A two-dimensional negative trion: a lower bound from the local energy, built term by term

Particles 1, 2 and 3 move in the xy plane with masses 1, 1 and 2 and charges −1, −1 and 1, and their centre of mass is at rest. The distances of 1 and 2 from 3 are a and b, and from each other u. Throughout, ∇² stands for Σ∇ᵢ²/mᵢ and ∇f·∇g for Σ∇ᵢf·∇ᵢg/mᵢ, summed over the moving particles. E is the ground-state energy. In units with ħ = 1, in which the Coulomb energy of unit charges at unit distance is 1,
  H = −∇²/2 + V, with V = −1/a − 1/b + 1/u.
A large variational calculation gives E ≈ −1.48618 (computed), and the continuum starts at −4/3. The task is to prove a lower bound without a basis set.

The configurations are |a − b| ≤ u ≤ a + b. The cosines of the triangle's angles at 1, 2 and 3 are c₁ = (a² + u² − b²)/(2au), c₂ = (b² + u² − a²)/(2bu) and c = (a² + b² − u²)/(2ab). The lowest state is unique and has no nodes, so it is a function of a, b and u that is symmetric in a and b. With Δ = ∇²,
  |∇a|² = 3/2, |∇b|² = 3/2, |∇u|² = 2, ∇a·∇b = c/2, ∇a·∇u = c₁, ∇b·∇u = c₂, Δa = 3/(2a), Δb = 3/(2b), Δu = 2/u.

The local energy of φ = exp(−S) is
  W = Hφ/φ = V + ΔS/2 − |∇S|²/2.
For any state ψ of this form, integration by parts gives ⟨ψ|H − W|ψ⟩ = ∫|∇ψ − ψ∇φ/φ|²/2 ≥ 0, so E ≥ inf W (Barta's inequality). Here S must be finite inside the region. It may have cusps, but no kink across a surface, which would add a delta function to W. W is concave in the coefficients of S, so optimizing them is a convex problem with one constraint for each configuration, and only a few constraints are active. Adding a multiple of f to S changes W at the rate Δf/2 − ∇S·∇f. It can raise the best bound by at most its coefficient times the sum of these rates, weighted by the active constraints' Lagrange multipliers. Limits are for ε → 0⁺. Where W diverges, the constraint is that its leading coefficient is not negative, and the rates are those of that coefficient. The rates use the printed coefficients. Multipliers and optimized values are only computed. The multipliers add up to 1, apart from those where W diverges, and negligible ones are left out. “Proved” means that W ≥ the bound, with its denominators cleared, was verified rigorously for all configurations by Bernstein subdivision. Proved bounds are rounded down, and the gaps and their percentages come from the bounds and E as printed.

Start with S = α(a + b) + βu, for which
  W = (3α − 4)/(4a) + (3α − 4)/(4b) + (β + 1)/u − 3α²/2 − β² − α²c/2 − αβc₁ − αβc₂.
With β = 0 and α = 1.34, E ≥ −3.6 is proved, which leaves a gap of 2.1 to the computed E.
At the optimum, the active constraints are:
  (1) a = 1/ε + 1, b = 1, u = 1/ε (particle 1 far away, in line on the same side of 3): W → −2α² − β² + 3α/4 − 1, multiplier 1
  (2) a = 1 + ε, b = ε, u = 1 (particle 2 at 3, in line on the same side of 3): εW → 3α/4 − 1, multiplier 6.1
Constraint (1) lies on a = 1/ε + b, u = 1/ε, where
  W → (3α − 4)/(4b) − 2α² − β².

Each new term comes from a scan of simple ones, with constants sized from the variational wave function. Every candidate in turn is added, with all the coefficients roughly optimized, and one is picked by how much of the gap it closes, with a penalty for a long Δf. The other candidates shown are sampled afterwards, favouring those that gain, but leaving out any that beat it or nearly tie. Pairs of the candidates shown are tried too, though some may be skipped. A pair is kept only if it looks clearly better than those tried that include the term picked and have no tiny coefficient. The search also tries dropping a term that it added earlier, or changing any constant in it. These tries are reported only when they are adopted.

Round 1. About 120 candidates are tried for a term γf, including these:
  f = (a − u)²/(3 + a + u)³ + (b − u)²/(3 + b + u)³.
  f = a²/(0.5 + a) + b²/(0.5 + b), Δf = 6/(0.5 + a) − 15a/(2(0.5 + a)²) + 3a²/(0.5 + a)³ + 6/(0.5 + b) − 15b/(2(0.5 + b)²) + 3b²/(0.5 + b)³.
  f = ln(5 + a) + ln(5 + b), Δf = 3/(2a(5 + a)) − 3/(2(5 + a)²) + 3/(2b(5 + b)) − 3/(2(5 + b)²).
  f = a²/(5 + a) + b²/(5 + b), Δf = 6/(5 + a) − 15a/(2(5 + a)²) + 3a²/(5 + a)³ + 6/(5 + b) − 15b/(2(5 + b)²) + 3b²/(5 + b)³.
  f = b²/(1 + a + u)² + a²/(1 + b + u)².
  f = ln(0.5 + a − b + u) + ln(0.5 − a + b + u).
The rates are left out, because not all their weighted sums are reliable.
With all the coefficients optimized again:
  f | best γ | bound
  (a − u)²/(3 + a + u)³ + (b − u)²/(3 + b + u)³ | no gain (meaning under about 1% of what is left to gain)
  a²/(0.5 + a) + b²/(0.5 + b) | −0.98 | −3.47
  ln(5 + a) + ln(5 + b) | 8.8 | −2.32
  a²/(5 + a) + b²/(5 + b) | −1.6 | −2.25
  b²/(1 + a + u)² + a²/(1 + b + u)² | no gain
  ln(0.5 + a − b + u) + ln(0.5 − a + b + u) | no gain
Keep a²/(5 + a) + b²/(5 + b), so that S = α(a + b) + βu + γ(a²/(5 + a) + b²/(5 + b)).
With γ = −1.6, β = 0.24 and α = 1.5, E ≥ −2.28 is proved, which leaves a gap of 0.79.
At the optimum, the active constraint is:
  (1) a = 1.42, b = 0.22, u = 1.32 (59° apart as seen from 3): multiplier 1

Round 2. About 120 candidates are tried for a term δf, including these:
  f = ln(1 + a + u) + ln(1 + b + u), Δf = 3/(2a(1 + a + u)) + 2/(u(1 + a + u)) − (7 + 4c₁)/(2(1 + a + u)²) + 3/(2b(1 + b + u)) + 2/(u(1 + b + u)) − (7 + 4c₂)/(2(1 + b + u)²).
  f = b/(10 + a + u) + a/(10 + b + u).
  f = ln(5 + u²), Δf = 40/(5 + u²)².
  f = (b − u)/(1 + a) + (a − u)/(1 + b), Δf = 3/(2b(1 + a)) − 2/(u(1 + a)) − 3(b − u)/(2a(1 + a)²) + (2c₁ − c)/(1 + a)² + 3(b − u)/(1 + a)³ + 3/(2a(1 + b)) − 2/(u(1 + b)) − 3(a − u)/(2b(1 + b)²) + (2c₂ − c)/(1 + b)² + 3(a − u)/(1 + b)³.
  f = ab/(a + b + u), Δf = (2a⁴ − 4a³b + 3a³u + 2a²u² − 4ab³ − 2abu² + 2b⁴ + 3b³u + 2b²u² − u⁴)/(2abu(a + b + u)²).
  f = u/(1 + a + b), Δf = 2/(u(1 + a + b)) − 2(c₁ + c₂)/(1 + a + b)² − 3u/(2a(1 + a + b)²) − 3u/(2b(1 + a + b)²) + 2u(3 + c)/(1 + a + b)³.
  f = (a − b)²/(2 + u)², Δf = 3(a − b)/(a(2 + u)²) − 3(a − b)/(b(2 + u)²) + 2(3 − c)/(2 + u)² − 4(a − b)²/(u(2 + u)³) + 8(a − b)(c₂ − c₁)/(2 + u)³ + 12(a − b)²/(2 + u)⁴.
With all the coefficients optimized again:
  f | rate at (1) | best δ | bound
  ln(1 + a + u) + ln(1 + b + u) | −0.32 | −0.074 | −2.24
  b/(10 + a + u) + a/(10 + b + u) | −0.038 | −4.5 | −2.14
  ln(5 + u²) | 0.12 | 1.1 | −2.14
  (b − u)/(1 + a) + (a − u)/(1 + b) | −1.2 | −0.24 | −2.06
  ab/(a + b + u) | 0.37 | 0.93 | −1.93
  u/(1 + a + b) | 0.17 | 0.69 | −2.15
  (a − b)²/(2 + u)² | −0.44 | −0.65 | −2.05
Keep ab/(a + b + u), so that S = α(a + b) + βu + γ(a²/(5 + a) + b²/(5 + b)) + δab/(a + b + u).
With δ = 0.9, γ = −0.6, β = 0.16 and α = 0.97, E ≥ −1.94 is proved, which leaves a gap of 0.45.
At the optimum, the active constraints are:
  (1) a = 2.03, b = 0.31, u = 1.88 (57° apart as seen from 3): multiplier 0.81
  (2) a = 0.375, b = 0.175, u = 0.55 (in line on opposite sides of 3): multiplier 0.19

Round 3. About 120 candidates are tried for a term ηf, including these:
  f = (a − b)²/(0.5 + u), Δf = 3(a − b)/(a(0.5 + u)) − 3(a − b)/(b(0.5 + u)) + 2(3 − c)/(0.5 + u) − 2(a − b)²/(u(0.5 + u)²) + 4(a − b)(c₂ − c₁)/(0.5 + u)² + 4(a − b)²/(0.5 + u)³.
  f = u²/(1 + a + b), Δf = 8/(1 + a + b) − 3u²/(2a(1 + a + b)²) − 3u²/(2b(1 + a + b)²) − 4u(c₁ + c₂)/(1 + a + b)² + 2u²(3 + c)/(1 + a + b)³.
  f = au/(a + u) + bu/(b + u).
  f = u²/(3 + a + b)², Δf = 8/(3 + a + b)² − 3u²/(a(3 + a + b)³) − 3u²/(b(3 + a + b)³) − 8u(c₁ + c₂)/(3 + a + b)³ + 6u²(3 + c)/(3 + a + b)⁴.
  f = (a − b)²/(2 + u), Δf = 3(a − b)/(a(2 + u)) − 3(a − b)/(b(2 + u)) + 2(3 − c)/(2 + u) − 2(a − b)²/(u(2 + u)²) + 4(a − b)(c₂ − c₁)/(2 + u)² + 4(a − b)²/(2 + u)³.
With all the coefficients optimized again:
  f | rates at (1), (2) | weighted sum | best η | bound
  (a − b)²/(0.5 + u) | −1.6, 3.2 | −0.69 | −0.074 | −1.89
  u²/(1 + a + b) | 1.1, −0.36 | 0.82 | 0.12 | −1.84
  au/(a + u) + bu/(b + u) | −0.66, 0.63 | −0.41 | −0.45 | −1.77
  u²/(3 + a + b)² | 0.14, −0.031 | 0.11 | 0.99 | −1.84
  (a − b)²/(2 + u) | −0.94, 1.3 | −0.51 | −0.13 | −1.88
Keep au/(a + u) + bu/(b + u), so that S = α(a + b) + βu + γ(a²/(5 + a) + b²/(5 + b)) + δab/(a + b + u) + η(au/(a + u) + bu/(b + u)).
With η = −0.45, δ = 1.2, γ = −0.9, β = 0.25 and α = 1.21, E ≥ −1.79 is proved, which leaves a gap of 0.30.
At the optimum, the active constraints are:
  (1) a = 0.865, b = 0.245, u = 1.11 (in line on opposite sides of 3): multiplier 0.39
  (2) a = 2.1, b = 0.7, u = 1.4 (in line on the same side of 3): multiplier 0.33
  (3) a = 2.94, b = 0.24, u = 2.7 (in line on the same side of 3): multiplier 0.15
  (4) a = 1/ε + 0.13, b = 0.13, u = 1/ε + 0.26 (particle 1 far away, in line on opposite sides of 3): multiplier 0.08
  (5) a = 2.83, b = 0.27, u = 2.56 (in line on the same side of 3): multiplier 0.05
Constraint (4) lies on a = 1/ε + 0.5ℓ, b = 0.5ℓ, u = 1/ε + ℓ for some ℓ, where
  W → (6α + 3δ + 6η − 8)/(4ℓ) + 3γ/(5 + 0.5ℓ) − 15γℓ/(8(5 + 0.5ℓ)²) + 3γℓ²/(8(5 + 0.5ℓ)³) − (α + β + γ/2 + δ/4 + 7η/8 + γℓ/(2(5 + 0.5ℓ)) − γℓ²/(8(5 + 0.5ℓ)²))² − (γ − 0.5δ − 0.75η − γℓ/(5 + 0.5ℓ) + 0.25γℓ²/(5 + 0.5ℓ)²)²/2.

Round 4. About 100 candidates are tried for a term ζf, including these:
  f = (b − u)²/(5 + a)² + (a − u)²/(5 + b)².
  f = 1/(3 + a + u) + 1/(3 + b + u), Δf = −3/(2a(3 + a + u)²) − 2/(u(3 + a + u)²) + (7 + 4c₁)/(3 + a + u)³ − 3/(2b(3 + b + u)²) − 2/(u(3 + b + u)²) + (7 + 4c₂)/(3 + b + u)³.
  f = ln(20 + u²), Δf = 8/(20 + u²) − 8u²/(20 + u²)².
  f = abu/(10 + a + b + u)².
  f = ln(3 + (a − b)²), Δf = 3(a − b)/(a(3 + (a − b)²)) − 3(a − b)/(b(3 + (a − b)²)) + 2(3 − c)/(3 + (a − b)²) + 4(a − b)²(c − 3)/(3 + (a − b)²)².
  f = ln(1 + (a − b)²), Δf = 3(a − b)/(a(1 + (a − b)²)) − 3(a − b)/(b(1 + (a − b)²)) + 2(3 − c)/(1 + (a − b)²) + 4(a − b)²(c − 3)/(1 + (a − b)²)².
  f = ln(10 + a² + u²) + ln(10 + b² + u²), Δf = 14/(10 + a² + u²) − 6a²/(10 + a² + u²)² − 8u²/(10 + a² + u²)² − 8auc₁/(10 + a² + u²)² + 14/(10 + b² + u²) − 6b²/(10 + b² + u²)² − 8u²/(10 + b² + u²)² − 8buc₂/(10 + b² + u²)².
With all the coefficients optimized again:
  f | rates at (1), (2), (3), (4), (5) | weighted sum | best ζ | bound
  (b − u)²/(5 + a)² + (a − u)²/(5 + b)² | −0.11, 0.098, 0.12, 0.031, 0.14 | 0.017 | no gain
  1/(3 + a + u) + 1/(3 + b + u) | 0.16, 0.032, −0.030, 0, −0.021 | 0.067 | 0.67 | −1.748
  ln(20 + u²) | −0.067, 0.25, 0.21, 0, 0.22 | 0.099 | 0.52 | −1.744
  abu/(10 + a + b + u)² | 0.0083, −0.023, 0.018, 0.94, 0.0058 | 0.074 | 0.47 | −1.766
  ln(3 + (a − b)²) | 0.36, 0.044, −1.3, 0, −1.1 | −0.095 | no gain
  ln(1 + (a − b)²) | −0.073, −0.29, −1.7, 0, −1.5 | −0.45 | no gain
  ln(10 + a² + u²) + ln(10 + b² + u²) | 0.000031, 0.36, 0.30, 0, 0.31 | 0.18 | 0.20 | −1.751
Keep ln(20 + u²), so that S = α(a + b) + βu + γ(a²/(5 + a) + b²/(5 + b)) + δab/(a + b + u) + η(au/(a + u) + bu/(b + u)) + ζ ln(20 + u²).
With ζ = 0.5, η = −0.4, δ = 1.25, γ = −0.9, β = 0.12 and α = 1.15, E ≥ −1.76 is proved, which leaves a gap of 0.27.
At the optimum, the active constraints are:
  (1) a = 2.11, b = 0.55, u = 1.56 (in line on the same side of 3): multiplier 0.52
  (2) a = 3.78, b = 0.18, u = 3.96 (in line on opposite sides of 3): multiplier 0.37
  (3) a = 0.29, b = 0.29, u = 0.58 (in line on opposite sides of 3): multiplier 0.11
Constraint (3) lies on a = 0.5u, b = 0.5u, where
  W = (81α + 27β + 26η − 81)/(27u) + 4ζ/(20 + u²) − 4ζu²/(20 + u²)² + 6γ/(5 + 0.5u) − 15γu/(4(5 + 0.5u)²) + 3γu²/(4(5 + 0.5u)³) − (α + β + δ/8 + 2η/3 + 2ζu/(20 + u²) + γu/(5 + 0.5u) − γu²/(4(5 + 0.5u)²))².

Round 5. About 70 candidates are tried for a term κf, including these:
  f = b²/(a + u) + a²/(b + u), Δf = 6/(a + u) − 3b²/(2a(a + u)²) − 2b²/(u(a + u)²) − 2b(c + 2c₂)/(a + u)² + b²(7 + 4c₁)/(a + u)³ + 6/(b + u) − 3a²/(2b(b + u)²) − 2a²/(u(b + u)²) − 2a(c + 2c₁)/(b + u)² + a²(7 + 4c₂)/(b + u)³.
  f = 1/(10 + a + b), Δf = −3/(2a(10 + a + b)²) − 3/(2b(10 + a + b)²) + 2(3 + c)/(10 + a + b)³.
  f = a²/(10 + a + b + u) + b²/(10 + a + b + u).
  f = a²/(5 + a + b + u) + b²/(5 + a + b + u).
  f = (a − b)²/(0.5 + u).
With all the coefficients optimized again:
  f | rates at (1), (2), (3) | weighted sum | best κ | bound
  b²/(a + u) + a²/(b + u) | −2.8, 1.2, 5.8 | −0.37 | −0.083 | −1.726
  1/(10 + a + b) | 0.016, −0.011, −0.025 | 0.0015 | 14 | −1.730
  a²/(10 + a + b + u) + b²/(10 + a + b + u) | −0.29, 0.18, 0.40 | −0.040 | −0.71 | −1.715
  a²/(5 + a + b + u) + b²/(5 + a + b + u) | −0.46, 0.23, 0.70 | −0.077 | −0.76 | −1.696
  (a − b)²/(0.5 + u) | −1.2, −1.3, 3.7 | −0.70 | −0.037 | −1.724
Keep a²/(5 + a + b + u) + b²/(5 + a + b + u), so that S = α(a + b) + βu + γ(a²/(5 + a) + b²/(5 + b)) + δab/(a + b + u) + η(au/(a + u) + bu/(b + u)) + ζ ln(20 + u²) + κ(a²/(5 + a + b + u) + b²/(5 + a + b + u)).
With κ = −0.8, ζ = 0.7, η = −0.35, δ = 1.06, γ = −0.3, β = 0.036 and α = 1.154, E ≥ −1.71 is proved, which leaves a gap of 0.22.

In all, S = 1.154(a + b) + 0.036u − 0.3(a²/(5 + a) + b²/(5 + b)) + 1.06ab/(a + b + u) − 0.35(au/(a + u) + bu/(b + u)) + 0.7 ln(20 + u²) − 0.8(a²/(5 + a + b + u) + b²/(5 + a + b + u))
gives E ≥ −1.71. The gap is 11% of the first one, and 150% of the binding energy. Optimized, all the terms give −1.70, and leaving out one that was added earlier would give:
  without a²/(5 + a) + b²/(5 + b): −1.99
  without ab/(a + b + u): −2.01
  without au/(a + u) + bu/(b + u): −1.83
  without ln(20 + u²): −1.74